Two-sided bounds on the ionization energies of NLi₃

NLi₃ is trigonal planar, in the yz plane with one bond along z. It has N–Li = 1.72 Å. Ĥ is the Coulomb Hamiltonian of 8 electrons (8 more are frozen) in 8 orbitals: 3a₁′² 2e′⁴ 1a₂″² of Hartree–Fock (RHF) in cc-pVDZ, and the span of their 4 most occupied MP2 natural virtuals. Its rounded integrals define a finite-basis problem, not the continuum one. Energies are in eV, with totals counted from E(RHF) = −76.737 Eh. The Fock levels are 3a₁′ −21.23 (76% on N), 2e′ −6.29 (76% on N), 1a₂″ −4.81 (63% on N), 2a₂″ 10.31 (59% on Li), 3e′ 13.01 (73% on Li) and 4a₁′ 18.24. Percentages are uncertified weights of orbitals on sets of like atoms and, below, of vectors in excitations i → a of the RHF determinant (only the largest are listed).

ψ is the lowest of 492 ¹A₁ states (in C₂v). Bound the vertical ionization energies I₁ ≤ I₂ ≤ …, counted within each symmetry, to ²B₁ and ²B₂ states of NLi₃⁺ in the same orbitals, with trial spaces of up to n + 1 holes and n particles (1h, 2h1p, …) and sharp floors under higher levels. Bounds are rounded outwards. Widths are taken from the printed bounds; other table entries, intermediate steps and diagnostics use unrounded values.

As exceptions, the intervals for I + ε and comparisons between bounds come from the printed numbers. In the tables, the Ritz value θ₁ is an upper bound, and so is rounded up.

A converged Temple bound fixes ψ's energy at −3.8508. Counted from there, Ritz values θ_j are upper bounds on I_j. Let W be the Gram matrix of their residuals, with W₁₁ = σ₁². Let β_m be level m + 1, rounded down after an untimed diagonalization and proved by a Cholesky factorization, so that I_(m+1) ≥ β_m. If θ_m < β_m, the eigenvalues of the m×m matrix θ_j δ_jk − W_jk/√((β_m − θ_j)(β_m − θ_k)) are lower bounds on I₁ to I_m (Lehmann; Temple for m = 1).

²B₁ has 588 states, beginning with 87% 1a₂″ hole, 60% 1a₂″² → 2a₂″, 65% 2e′ 1a₂″ → 3e′ and 78% 2e′² → 2a₂″, and β₁ = 12.63, β₂ = 15.04 and β₃ = 15.08. The bare 1a₂″ hole has θ = 4.810 + 3.851, and 33% of its variance is from 2h1p terms; its largest part is 24% 2e′² 1a₂″ → 3e′². At 4h3p, θ₁ = 4.363, θ₂ = 12.850, W₁₁ = 5.265, W₂₂ = 13.42 and |W₁₂| = 1.805. Temple gives I₁ ≥ 4.363 − 5.265/(12.63 − 4.363) ≈ 3.72. For m = 2 the diagonal is 4.363 − 5.265/10.677 = 3.87 and 12.850 − 13.42/2.190 = 6.72, and the coupling 1.805/√(10.677×2.190) = 0.373, so I₁ ≥ 3.82 and I₂ ≥ 6.77.
space | size | ms | θ₁ | σ₁ | I₁ ≥ (m = 1) | I₁ ≥ (m = 2) | I₁ ≥ (m = 3) | I₂ without β₁
1h | 1 | 2 | 8.67 | 13.9 | −39.99 | – | – | –
2h1p | 17 | 3 | 6.33 | 9.23 | −7.20 | – | – | ≤ 15.28
3h2p | 103 | 5 | 4.89 | 6.34 | −0.31 | −16.11 | – | [1.27, 13.67]
4h3p | 294 | 11 | 4.37 | 2.29 | 3.72 | 3.82 | – | [6.77, 12.86]
5h4p | 485 | 30 | 4.33 | 1.85 | 3.91 | 4.00 | 0.03 | [12.29, 12.66]
6h5p | 571 | 41 | 4.2893 | 0.222 | 4.2833 | 4.2846 | 4.2838 | [12.52, 12.65]
At 6h5p, m = 2 is 1.3 times as tight as Temple. At 5h4p, m = 3 is 10 times looser than Temple.

²B₂ has 588 states, beginning with 85% 2e′ hole, 79% 2e′ 1a₂″ → 2a₂″, 53% 2e′ 1a₂″ → 2a₂″ and 65% 2e′² → 3e′, and β₁ = 13.04, β₂ = 14.73 and β₃ = 15.69. The bare 2e′ hole has θ = 6.290 + 3.851, and 42% of its variance is from 2h1p terms; its largest part is 20% 2e′² → 3e′. At 4h3p, Temple gives I₁ ≥ 5.046 − 2.066²/(13.04 − 5.046) ≈ 4.51.
space | size | ms | θ₁ | σ₁ | I₁ ≥ (m = 1) | I₁ ≥ (m = 2) | I₁ ≥ (m = 3)
1h | 1 | 2 | 10.15 | 15.0 | −67.27 | – | –
2h1p | 17 | 3 | 6.78 | 8.57 | −4.94 | – | –
3h2p | 103 | 4 | 5.70 | 6.79 | −0.59 | −23.55 | −121
4h3p | 294 | 11 | 5.05 | 2.07 | 4.51 | 3.11 | −6.12
5h4p | 485 | 31 | 5.03 | 1.91 | 4.57 | 4.65 | 4.68
6h5p | 571 | 39 | 4.9884 | 0.283 | 4.9784 | 4.9801 | 4.9808
At 6h5p, m = 3 is 1.3 times as tight as Temple. At 4h3p, m = 3 is 21 times looser than Temple.

The best bounds, including those from β, compare with Koopmans' theorem (ε is the Fock level, as rounded) as follows, for the distinct tabulated levels enclosed to within 2 eV:
state | largest part | I | width/I | Koopmans' −ε | I + ε
1 ²B₁ | 87% 1a₂″ hole | [4.2846, 4.2893] | 0.11% | 4.81 | [−0.5254, −0.5207]
1 ²B₂ | 85% 2e′ hole | [4.9808, 4.9884] | 0.15% | 6.29 | [−1.3092, −1.3016]
2 ²B₁ | 60% 1a₂″² → 2a₂″ | [12.63, 12.65] | 0.16% | – | –